How much charge puts BLi⁷⁺'s 1sσ level at −200/9?

An electron in ℝ³ has H = −½Δ − λ(5/r_A + 3/r_B) in atomic units, with A and B fixed 0.15 apart. 1sσ is the lowest level with axial angular momentum 0. We enclose the coupling λ at which its energy is −200/9.

Bounds are rounded outwards (lower ones down, upper ones up), and the denominator ⟨P·WP⟩ is rounded down. Gaps come from the printed bounds.

Put ξ = (r_A+r_B)/0.15, η = (r_B−r_A)/0.15 and ψ = e^(−0.5ξ)P(ξ,η). Times 2r_Ar_B, the equation becomes LP = λWP, with W = 1.2ξ + 0.3η ≥ 0.9 and
LP = −(ξ²−1)(P_ξξ − P_ξ) − 2ξ(P_ξ − 0.5P) − (1−η²)(P_ηη − 0.25P) + 2ηP_η.
L is symmetric for the weight e^(−ξ), under which ξ and η are independent, with ⟨ξ⟩ = 2, ⟨ξ²⟩ = 5, ⟨ξ³⟩ = 16, ⟨ξ⁴⟩ = 65, ⟨η²⟩ = 1/3, ⟨η⁴⟩ = 1/5, ⟨η⁶⟩ = 1/7 and ⟨η⁸⟩ = 1/9.

λ is the lowest eigenvalue of this problem, and Temple's bound needs a floor ρ under the second. The values of 1/λ are the eigenvalues of the attraction relative to −½Δ + 200/9. For one charge Z they are (3/20)Z times 1 (once), 1/2, 1/3, …, from hydrogen's levels at m = 0. By Weyl's inequality, the sum's second is at most A's second plus B's first. So 1/λ₂ ≤ (3/4)(1/2) + (9/20)(1), and ρ = 40/33 will do. Adding the two top ones already gives λ ≥ 5/6.

L acts as
L(1) = 0.25 + ξ − 0.25η²,
L(η) = 2.25η + ξη − 0.25η³,
L(η²) = −2 + 6.25η² + ξη² − 0.25η⁴,
L(ξ) = −1 − 1.75ξ + 2ξ² − 0.25ξη²,
so P = 47 + ξ + 7η + 2η² has LP = 6.75 + 45.25ξ + 15.75η + 2ξ² + 7ξη + 0.75η² + 1.75ξη² − 1.75η³ − 0.5η⁴ and WP = 56.4ξ + 14.1η + 1.2ξ² + 8.7ξη + 2.1η² + 2.4ξη² + 0.6η³.
Then ⟨P·LP⟩/⟨P·WP⟩ ≈ 5517.624/6154.600, the mean, is between 0.8965 and 0.89651, so λ ≤ 0.89651. The residual f = LP − 0.9WP is
6.75 − 5.51ξ + 3.06η + 0.92ξ² − 0.83ξη − 1.14η² − 0.41ξη² − 2.29η³ − 0.5η⁴.
Averaged over η, f² is about 40.600 − 71.628ξ + 43.666ξ² − 10.390ξ³ + 0.84640ξ⁴, and its exact coefficients give ⟨f²⟩ ≤ 4.46. The variance is at most ⟨f²/W⟩/⟨P·WP⟩, and W ≥ 0.9 puts that under 4.46/(0.9×6154.600) ≤ 0.000806. Temple's bound, mean − variance/(ρ − mean), is λ ≥ 0.8965 − 0.000806/(40/33 − 0.89651) ≥ 0.8939.

Goerisch's device recovers what W ≥ 0.9 wastes: for any polynomial w, ⟨f²/W⟩ ≤ 2⟨fw⟩ − ⟨Ww²⟩ + ⟨(f−Ww)²⟩/0.9. From 4.96 at w = 0, the best w of degrees (0,1) in ξ and η gives 4.73 (λ ≥ 0.89406), (1,2) gives 2.71 (λ ≥ 0.89510), (1,4) gives 2.66 (λ ≥ 0.89513), (2,6) gives 1.72 (λ ≥ 0.89561) and (4,8) gives 1.32 (λ ≥ 0.89582).

At w = 0, dropping any term but the 47 from 47 + ξ + 7η + 2η² leaves [0.863, 0.902] without 7η, [0.884, 0.897] without 2η² and [0.8874, 0.8972] without ξ.

Lehmann's method maximizes Temple's bound over all P of given degrees in ξ and η, still with ρ = 40/33. The small w has the same degrees as P, and the large w, which the gap refers to, one more in ξ and two more in η. Each row raises whichever degree turns out to help more.
degrees | λ ≥ (small w) | λ ≥ (large w) | λ ≤ | gap/λ | time
(0,0) | 0.852 | 0.877 | 0.903 | 2.9% | 3 ms
(0,1) | 0.8810 | 0.8890 | 0.8977 | 0.97% | 5 ms
(0,2) | 0.8909 | 0.8935 | 0.8971 | 0.40% | 9 ms
(1,2) | 0.89531 | 0.89579 | 0.89649 | 0.078% | 20 ms
(2,2) | 0.89608 | 0.89622 | 0.89644 | 0.025% | 30 ms
(3,2) | 0.896271 | 0.896341 | 0.896427 | 0.0096% | 60 ms
(4,2) | 0.896325 | 0.896374 | 0.896426 | 0.0058% | 0.1 s
(4,3) | 0.896394 | 0.896404 | 0.896424 | 0.0022% | 0.2 s
(5,3) | 0.8964115 | 0.8964158 | 0.8964233 | 0.00084% | 0.3 s

By scaling, charges 5 and 3 at the distance 0.15λ have the energy (−200/9)/λ². By the virial theorem, distance times energy falls as they part, so BLi⁷⁺ at 0.15 has 1sσ below (−200/9)/0.896424 ≤ −24.78.